Temple's inequality by Wick ordering in two dimensions

(a) A particle in two dimensions has H = −∇² + V with V = x²y²/2 + y⁴/4 + 4x² (ħ²/2m = 1). E₀ is its lowest energy. Enclose E₀ from the mean and variance of H in a Gaussian.
(b) As in (a), with V = x²y²/2 + y⁴/4 + 4x² + y².
(c) As in (a), with V = x²y²/2 + y⁴/4 + 4x² + 4y².

Bounds are rounded outwards (lower ones down, upper ones up), and energy variances are rounded up. Gaps and percentages come from the rounded numbers as printed.

(a) The ground state is unchanged by every reversal of coordinates that keeps V; let E₁ be the next such level. With V₀ = 4x² + y²,
  V − V₀ = (1/4)(y² − 2)² + x²y²/2 − 1
V₀'s first such excited state is the one that grows as y² times its Gaussian, at 2 + 1 + 2 + 2 = 7, so E₁ ≥ 7 − 1 = 6 = ρ. If E₁ ≥ ρ, then (H − E₀)(H − ρ) ≥ 0, so a state of mean energy η < ρ and variance σ² gives Temple's bounds η − σ²/(ρ − η) ≤ E₀ ≤ η.

If a Gaussian φ² gives x the variance α, the Wick powers :x²: = x² − α, :x³: = x³ − 3αx and :x⁴: = x⁴ − 6αx² + 3α² are orthogonal, with ⟨(:xⁿ:)²⟩ = n!αⁿ. Mixed powers are their products. In them, the constant term of Hφ/φ is η and the rest gives σ².

Take φ = e^(−x² − y²/2), with variances (1/4, 1/2). Then
  Hφ/φ = x²y²/2 + y⁴/4 − y² + 3
    = (1/2):x²y²: + (1/4):y⁴: + (1/4):x²: − (1/8):y²: + 11/4
  σ² = (1/2)²(1/16) + (1/4)²(3/2) + (1/4)²(1/8) + (1/8)²(1/2) ≤ 0.125
with 75% of that from :y⁴:. So η = 11/4 and E₀ ≥ 11/4 − 0.125/(6 − 11/4) = 141/52 > 2.711.

So 2.711 ≤ E₀ ≤ 2.750, a gap of 1.4% of the zero-point energy. Numerically (uncertified) E₀ ≈ 2.7355. On the same scale the lower bound misses it by 0.90%, and the upper by 0.53%.

(b) With V₀ = 4x² + 9y²/4,
  V − V₀ = (1/4)(y² − 5/2)² + x²y²/2 − 25/16
V₀'s first such excited state is the one that grows as y² times its Gaussian, at 2 + 3/2 + 3 + 3 = 19/2, so E₁ ≥ 19/2 − 25/16 > 79/10 = ρ.

Take φ = e^(−x² − 3y²/4), with variances (1/4, 1/3). Then
  Hφ/φ = x²y²/2 + y⁴/4 − 5y²/4 + 7/2
    = (1/2):x²y²: + (1/4):y⁴: + (1/6):x²: − (5/8):y²: + 77/24
  σ² = (1/2)²(1/36) + (1/4)²(8/27) + (1/6)²(1/8) + (5/8)²(2/9) ≤ 0.116
with 75% of that from :y²:. So η = 77/24 and E₀ ≥ 77/24 − 0.116/(79/10 − 77/24) > 3.1836.

Take φ = e^(−x² − 2y²/3), with variances (1/4, 3/8). Then
  Hφ/φ = x²y²/2 + y⁴/4 − 7y²/9 + 10/3
    = (1/2):x²y²: + (1/4):y⁴: + (3/16):x²: − (13/144):y²: + 2453/768
  σ² = (1/2)²(9/256) + (1/4)²(243/512) + (3/16)²(1/8) + (13/144)²(9/32) ≤ 0.0452
with 66% of that from :y⁴:. So η = 2453/768 and E₀ ≥ 2453/768 − 0.0452/(79/10 − 2453/768) > 3.1844.

So 3.1844 ≤ E₀ ≤ 3.1941, a gap of 0.30% of the zero-point energy. Numerically (uncertified) E₀ ≈ 3.18987. On the same scale the lower bounds 3.1836 and 3.1844 miss it by 0.20% and 0.17%, and the upper bounds 3.2084 and 3.1941 by 0.58% and 0.13%.

(c) With V₀ = 4x² + 4y²,
  V − V₀ = y⁴/4 + x²y²/2
V₀'s first such excited state is the one that grows as x² times its Gaussian, at 2 + 2 + 4 + 4 = 12, so E₁ ≥ 12 = ρ.

Take φ = e^(−x² − y²), with variances (1/4, 1/4). Then
  Hφ/φ = x²y²/2 + y⁴/4 + 4
    = (1/2):x²y²: + (1/4):y⁴: + (1/8):x²: + (1/2):y²: + 261/64
  σ² = (1/2)²(1/64) + (1/4)²(3/32) + (1/8)²(1/8) + (1/2)²(1/8) ≤ 0.043
with 73% of that from :y²:. So η = 261/64 and E₀ ≥ 261/64 − 0.043/(12 − 261/64) > 4.0726.

So 4.0726 ≤ E₀ ≤ 4.0782, a gap of 0.14% of the zero-point energy. Numerically (uncertified) E₀ ≈ 4.07392. On the same scale the lower bound misses it by 0.032%, and the upper by 0.11%.